Six strictly correlated electrons in a Gaussian cloud

In continuous three-dimensional space, six electrons have a density ρ ∝ exp(−r²). Pairs at distance d repel with w = 1/d. V is the least mean repulsion of any plan, a joint distribution of the 6 positions with density ρ.

Bounds on V are rounded outwards (lower ones down, upper ones up), and percentages come from the printed numbers unless stated otherwise. Each ⟨1/r⟩_k is rounded up.

A simple plan puts electron k in the k-th concentric shell of unit charge, in a random direction. By Newton's theorem it sees the inner ones as central charges, so V ≤ Σ(k − 1)⟨1/r⟩_k ≤ 1·1.30 + 2·1.02 + 3·0.841 + 4·0.698 + 5·0.537 ≤ 11.34.

Upper bounds. The mean number N(r) within r is 1, 2, … at r = 0.658, 0.885, 1.09, 1.30, 1.59. Cut ρ into 2400 thin shells of equal weight, deal them into 400 equally likely configurations, optimize each one's angles and rotate it at random. Placing electrons at N(r) = t, 1 + t, 2 + t, … for 0 < t < 1 gives V ≤ 9.0711, the zigzag t, 2 − t, 2 + t, 4 − t, 4 + t, … gives 9.0154, and annealing the deal gives 9.0081 (6 s).

Lower bounds. Suppose w ≥ g = u(r) + u(r′) + Σ_{l≤L} K_l(r, r′) P_l(cos θ) at all radii and mutual angles θ, where each kernel K_l is positive semidefinite. Summed over all pairs and self-pairs, its term is a sum of squared multipole moments, which average at least those of ρ (zero for l > 0). So V ≥ 5∫ρu + ½∬ρρK₀ − ½Σ∫ρK_l(r, r). A semidefinite program finds g in 18 radial splines, and interval arithmetic checks it everywhere, lowering it slightly where needed. Gaps to the best plan are relative to its repulsion:
L | unknowns | V ≥ | gap | time | g at r = r′ = 1.1
0 | 171 | 7.1673 | 20% | 6 s | 0.455
1 | 342 | 8.8738 | 1.5% | 7 s | 0.635 + 0.242 cos θ
2 | 513 | 8.9939 | 0.16% | 8 s | 0.683 + 0.309 cos θ + 0.081 P₂
3 | 684 | 8.9940 | 0.16% | 9 s | 0.683 + 0.310 cos θ + 0.081 P₂
4 | 855 | no gain | 0.16% | 10 s | 0.683 + 0.309 cos θ + 0.081 P₂
Terms of g under 0.0005 in size are left out.

So 8.9940 ≤ V ≤ 9.0081. What follows is uncertified. In the best plan, multipole fluctuations account for 25% of the unrounded gap (l = 1), 21% (l = 2) and 2% (l = 3). The rest is any other l, w − g on the plan's pairs, and discretization.

The bound's derivative approximates the Kantorovich potential v = δV/δρ; a trap −v would balance the repulsion. The last three columns are averages over the best plan, for an electron at r and for the count within r:
r | N(r) | ρ | v − v(2.1) | r² × outward force | distance to nearest neighbour | count's variance
0.36 | 0.19 | 0.95 | 2.31 | 0.15 | 1.2 | 0.16
0.54 | 0.60 | 0.80 | 2.08 | 0.41 | 1.2 | 0.24
0.69 | 1.12 | 0.67 | 1.86 | 0.74 | 1.2 | 0.11
0.82 | 1.69 | 0.55 | 1.65 | 1.07 | 1.2 | 0.21
0.93 | 2.22 | 0.45 | 1.47 | 1.43 | 1.2 | 0.24
1 | 2.57 | 0.40 | 1.36 | 1.63 | 1.2 | 0.27
1.1 | 3.06 | 0.32 | 1.20 | 1.90 | 1.3 | 0.52
1.3 | 3.98 | 0.20 | 0.901 | 2.40 | 1.3 | 0.35
1.4 | 4.38 | 0.15 | 0.763 | 2.63 | 1.4 | 0.45
1.5 | 4.73 | 0.11 | 0.632 | 2.85 | 1.5 | 0.54
1.8 | 5.46 | 0.042 | 0.286 | 3.39 | 1.7 | 0.25
2.1 | 5.81 | 0.013 | 0 | 3.78 | 1.9 | 0.15

How closely the rounded series for g follow w at r = r′ = 1.1:
θ | w | L = 1 | L = 2 | L = 3
15° | 3.482 | 0.869 | 1.054 | 1.055
30° | 1.756 | 0.845 | 1.001 | 1.002
45° | 1.188 | 0.806 | 0.922 | 0.922
60° | 0.909 | 0.756 | 0.827 | 0.828
75° | 0.747 | 0.698 | 0.731 | 0.731
90° | 0.643 | 0.635 | 0.643 | 0.643
105° | 0.573 | 0.572 | 0.571 | 0.570
120° | 0.525 | 0.514 | 0.518 | 0.518
150° | 0.471 | 0.425 | 0.466 | 0.465
180° | 0.455 | 0.393 | 0.455 | 0.454

Each program's dual is a relaxed pair distribution. In any plan 6 + 2⟨Σ_{i<j} P_l(cos θ)⟩ is a mean square, but these distributions need to keep it nonnegative only for l ≤ L:
l | L = 1 | L = 2 | L = 3 | plan
1 | 0.2 | 0.2 | 0.2 | 0.3
2 | −6 | 0.4 | 0.4 | 0.2
3 | 13 | 1.6 | 2.3 | 2.2
4 | 11 | 17 | 17 | 16
5 | 0.1 | −0.5 | 0.1 | 2.6
6 | 4 | 8 | 7 | 5

Some of the plan's configurations, as radii and angles from the outermost, with their repulsion before rounding:
1.4 at 0°, 1.4 at 90°, 1.3 at 89°, 1.3 at 166°, 0.86 at 96°, 0.29 at 78°: repulsion 9.14
1.7 at 0°, 1.5 at 95°, 1.2 at 89°, 1.0 at 170°, 0.82 at 89°, 0.42 at 64°: repulsion 9.06
1.8 at 0°, 1.6 at 100°, 1.1 at 86°, 1.0 at 172°, 0.78 at 85°, 0.51 at 69°: repulsion 9.02
2.1 at 0°, 1.4 at 99°, 1.1 at 88°, 0.91 at 174°, 0.74 at 79°, 0.57 at 64°: repulsion 8.94
2.0 at 0°, 1.5 at 100°, 1.1 at 87°, 0.94 at 176°, 0.65 at 75°, 0.63 at 73°: repulsion 8.99